Four electrons on a sphere around a monopole

Four electrons move on a continuous sphere of radius R = 0.5 bohr, pierced evenly by two flux quanta (all Landau levels, no Zeeman term). In units of R and ħ²/mR², and with kinetic momenta π, H = Σ½πᵢ² + ΣV over six pairs, with V = 0.5/r along the chord r. E is the lowest level with S = 1, L = 1.

Bounds are rounded outwards (lower ones down, upper ones up); a tiny safety margin can shift even round values. Gaps come from the printed numbers.

Shells l = 1, 2, 3, 4, … have energies 0.5, 2.5, 5.5, 9.5, … This symmetry first occurs in the configuration (1)⁴, and has 1, 2, 6, 1, 4, 8, 2, … multiplets at kinetic energies 2, 4, 6, 7, 8, 9, 10, … So r ≤ 2 gives E ≥ 2 + 6 × 0.25 = 3.5.

In Legendre polynomials 1/r = ΣPₖ and r = 4/3 − (4/5)P₁ − (4/21)P₂ − (4/45)P₃ − … By exchange symmetry and angular momentum J, that state and the first of some other symmetries have these numbers of pairs.
pair | J | ⟨1/r⟩ = ⟨P₀⟩ + ⟨P₁⟩ + … | ⟨r⟩ | S = 1, L = 1 | S = 0, L = 0 | S = 0, L = 2 | S = 2, L = 2
(1)², antisymmetric | 1 | 1 − 1/4 − 1/20 = 7/10 | 54/35 | 4 | 3 | 3 | 3
(1)², symmetric | 0 | 1 − 1/2 + 1/10 = 3/5 | 12/7 | 1/3 | 4/3 | 1/3 | 0
(1)², symmetric | 2 | 1 + 1/4 + 1/100 = 63/50 | 198/175 | 5/3 | 5/3 | 8/3 | 0
(1)(2), antisymmetric | 1 | 1 − 3/10 + 1/10 − 3/35 = 5/7 | 164/105 | 0 | 0 | 0 | 3/5
(1)(2), antisymmetric | 2 | 1 + 1/15 − 1/5 − 1/35 = 88/105 | 416/315 | 0 | 0 | 0 | 1
(1)(2), antisymmetric | 3 | 1 − 2/15 − 4/35 − 1/245 = 110/147 | 3224/2205 | 0 | 0 | 0 | 7/5
For S = 1, L = 1, first order is 2 + 0.5 × (2.8000 + 0.2000 + 2.1000), so E ≤ 4.551. Bazley's V ≥ Π(ΠV⁻¹Π)⁻¹Π, with Π projecting on this configuration, puts 1/⟨r⟩ for ⟨1/r⟩, giving 2 + 0.5 × (2.5926 + 0.1944 + 1.4731) ≈ 4.130, but the untouched levels start at 4, so only that much is proved.

Projecting V + c on all products under a kinetic cut leaves the others above cut − 6c. For example 1/(V + 2.7) ≈ 0.317 − 0.0379P₁ − 0.0294P₂ − 0.0238P₃ − … Against Rayleigh–Ritz there, relative to the Coulomb shift 2.47:
cut | multiplets | c | lower | upper | gap | time
6 | 3 | 0.2 | 4.278 | 4.517 | 9.7% | 20 ms
8 | 10 | 0.5 | 4.363 | 4.490 | 5.1% | 60 ms
11 | 24 | 1 | 4.395 | 4.480 | 3.4% | 0.11 s
16 | 72 | 1.9 | 4.417 | 4.475 | 2.3% | 0.29 s
21 | 159 | 2.7 | 4.430 | 4.471 | 1.7% | 2.5 s
At the last cut c = 0 would give 4.399. Altogether 4.430 ≤ E ≤ 4.471. In the trial state's main configurations, the projected (and trial) state has weight 0.983 (0.979) in (1)⁴, 0.011 (0.013) in (1)³(2), 0.005 (0.006) in (1)²(2)² and 0.001 (0.001) in (1)²(2)(3), and its pairs average P₁ ≈ −0.153 (−0.156), P₂ ≈ −0.038 (−0.040) and P₃ ≈ −0.002 (−0.003).

The same method encloses those other symmetries' lowest levels.
symmetry | first in | first order | lowest level | against E
S = 0, L = 0 | (1)⁴ | 2 + 0.5 × (2.1000 + 0.8000 + 2.1000) ≈ 4.500 | [4.377, 4.421] | 0.009 to 0.094 below
S = 0, L = 2 | (1)⁴ | 2 + 0.5 × (2.1000 + 0.2000 + 3.3600) ≈ 4.830 | [4.633, 4.707] | 0.162 to 0.277 above
S = 2, L = 2 | (1)³(2) | 4 + 0.5 × (2.1000 + 0.4286 + 0.8381 + 1.0476) ≈ 6.207 | [6.1905, 6.1938] | 1.7195 to 1.7638 above